Do 6fδ and 6gφ cross in ArH¹⁸⁺?

An electron in ℝ³ has H = −½Δ − 18/r_A − 1/r_B in atomic units, with A and B fixed R apart. In ξ = (r_A+r_B)/R and η = (r_B−r_A)/R, the level 6fδ has axial angular momentum m = 2, 2 nodes in ξ and one node in η, and 6gφ has m = 3, one node in ξ and one node in η (the names are those of the united atom). Are their energies E(R) ever equal?

Bounds are rounded outwards (lower ones down, upper ones up). The column "apart by at least" and the percentage come from the printed bounds.

6fδ starts from charge 19's 6f as −361/72. 5dδ and 6fδ never cross, so at large R they end at −162/25 (n = 5 on A) and −9/2 (n = 6 on A), 6fδ with parabolic numbers n₁ = 2, n₂ = 1. There it is about −9/2 − 1/R + 1/(2R²).
6gφ starts from charge 19's 6g as −361/72 + 0.03039R². 5fφ and 6gφ never cross, so at large R they end at −162/25 (n = 5 on A) and −9/2 (n = 6 on A), 6gφ with parabolic numbers n₁ = 1, n₂ = 1. There it is about −9/2 − 1/R.
These series put 6fδ lower at small R and 6gφ lower at large R.

With E = −2p²/R², 2r_Ar_B(H−E) is the sum of X = −∂(ξ²−1)∂ + m²/(ξ²−1) + p²(ξ²−1) − 19Rξ on ξ > 1 and Y = −∂(1−η²)∂ + m²/(1−η²) + p²(1−η²) − 17Rη on |η| < 1. 6fδ pairs X's third eigenvalue α with Y's second β, and 6gφ the second with the second. As α + β grows with p and vanishes at the level, a level is above a trial energy exactly when its α + β > 0 there. On Laguerre and Legendre series, X and Y are diagonal plus a sum of squares. Dropping the squares beyond a cut gives exact floors under α and β, and zeroing the coefficients beyond it gives ceilings.
At R = 0.3 and p = 0.47488, 6fδ has α ≤ −12.136 and β ≤ 12.135, so α + β ≤ −0.001; 6gφ has α ≥ −20.100 and β ≥ 20.102, so α + β ≥ 0.002. So 6fδ < −2(0.47488/0.3)² < 6gφ.
At R = 0.5 and p = 0.7908, 6fδ has α ≥ −12.308 and β ≥ 12.314, so α + β ≥ 0.006; 6gφ has α ≤ −20.282 and β ≤ 20.274, so α + β ≤ −0.008. So 6gφ < −2(0.7908/0.5)² < 6fδ.
Hence they cross between 0.3 and 0.5. At 0.5, cuts at N Laguerre and L Legendre terms give:
N | L | 6gφ | 6fδ | apart by at least | time
4 | 3 | [−5.54, −4.98] | [−7.04, −4.81] | overlap | 6 ms
5 | 5 | [−5.01, −5.00] | [−6.03, −5.00] | overlap | 6 ms
6 | 5 | [−5.01, −5.00] | [−5.55, −5.00] | overlap | 6 ms
7 | 5 | [−5.01, −5.00] | [−5.16, −5.00] | overlap | 7 ms
8 | 5 | [−5.0048, −5.0044] | [−5.0024, −5.0013] | 0.002 | 7 ms
8 | 7 | [−5.00449, −5.00448] | [−5.00137, −5.00136] | 0.00311 | 7 ms

Bisecting [0.3, 0.5], with cuts that enclose each level to 1/30 of their difference before rounding:
R | 6fδ | 6gφ | lower | N, L (each the larger of the two levels')
0.4 | [−5.00777, −5.00776] | [−5.00822, −5.00821] | 6gφ | 9, 6
0.35 | [−5.01001, −5.01000] | [−5.00968, −5.00966] | 6fδ | 11, 6
0.38 | [−5.008736, −5.008733] | [−5.008828, −5.008826] | 6gφ | 10, 6
0.36 | [−5.00961, −5.00960] | [−5.00940, −5.00939] | 6fδ | 10, 6
0.37 | [−5.009184, −5.009181] | [−5.009119, −5.009118] | 6fδ | 10, 6
0.375 | [−5.008961, −5.008960] | [−5.008975, −5.008973] | 6gφ | 10, 7
0.372 | [−5.009094, −5.009093] | [−5.009062, −5.009060] | 6fδ | 10, 7
0.374 | [−5.0090054, −5.0090053] | [−5.0090032, −5.0090030] | 6fδ | 10, 7
A crossing lies in [0.374, 0.375], a range of 0.27%. The product RE falls as R grows, by the virial theorem, so the energy there is between 0.375×(−5.009)/0.374 ≥ −5.023 and 0.374×(−5.009)/0.375 ≤ −4.995, using long cuts for 6fδ's floor at 0.375 and its ceiling at 0.374.

There, uncertified, 6fδ has kinetic energy 4.9923, ⟨ξ⟩ = 6.21 and ⟨η⟩ = 0.02 in its eigenfunctions of X and Y, and 6gφ has 4.9981, 7.76 and 0.03, so the slopes differ by 0.0058/0.374 ≈ 0.016.

Since RE falls, on a stretch [x, y] the difference 6fδ − 6gφ is at least (y × 6fδ's floor at y − x × 6gφ's ceiling at x)/y:
on [0.9958, 1], (0.9958×4.969 − 1×4.944)/1 ≥ 0.00413;
on [0.9917, 0.9958], (0.9917×4.969 − 0.9958×4.944)/0.9958 ≥ 0.00454;
on [0.9876, 0.9917], (0.9876×4.97 − 0.9917×4.945)/0.9917 ≥ 0.00445;
on [0.9836, 0.9876], (0.9836×4.97 − 0.9876×4.945)/0.9876 ≥ 0.00487;
on [0.9796, 0.9836], (0.9796×4.971 − 0.9836×4.946)/0.9836 ≥ 0.00478;
on [0.9756, 0.9796], (0.9756×4.971 − 0.9796×4.947)/0.9796 ≥ 0.00370;
on [0.9717, 0.9756], (0.9717×4.971 − 0.9756×4.947)/0.9756 ≥ 0.00412;
on [0.5, 0.50019], (0.5×5.0044 − 0.50019×5.0014)/0.50019 ≥ 0.00109.
With 471 more such stretches, not shown, that excludes a crossing from 0.5 to 1.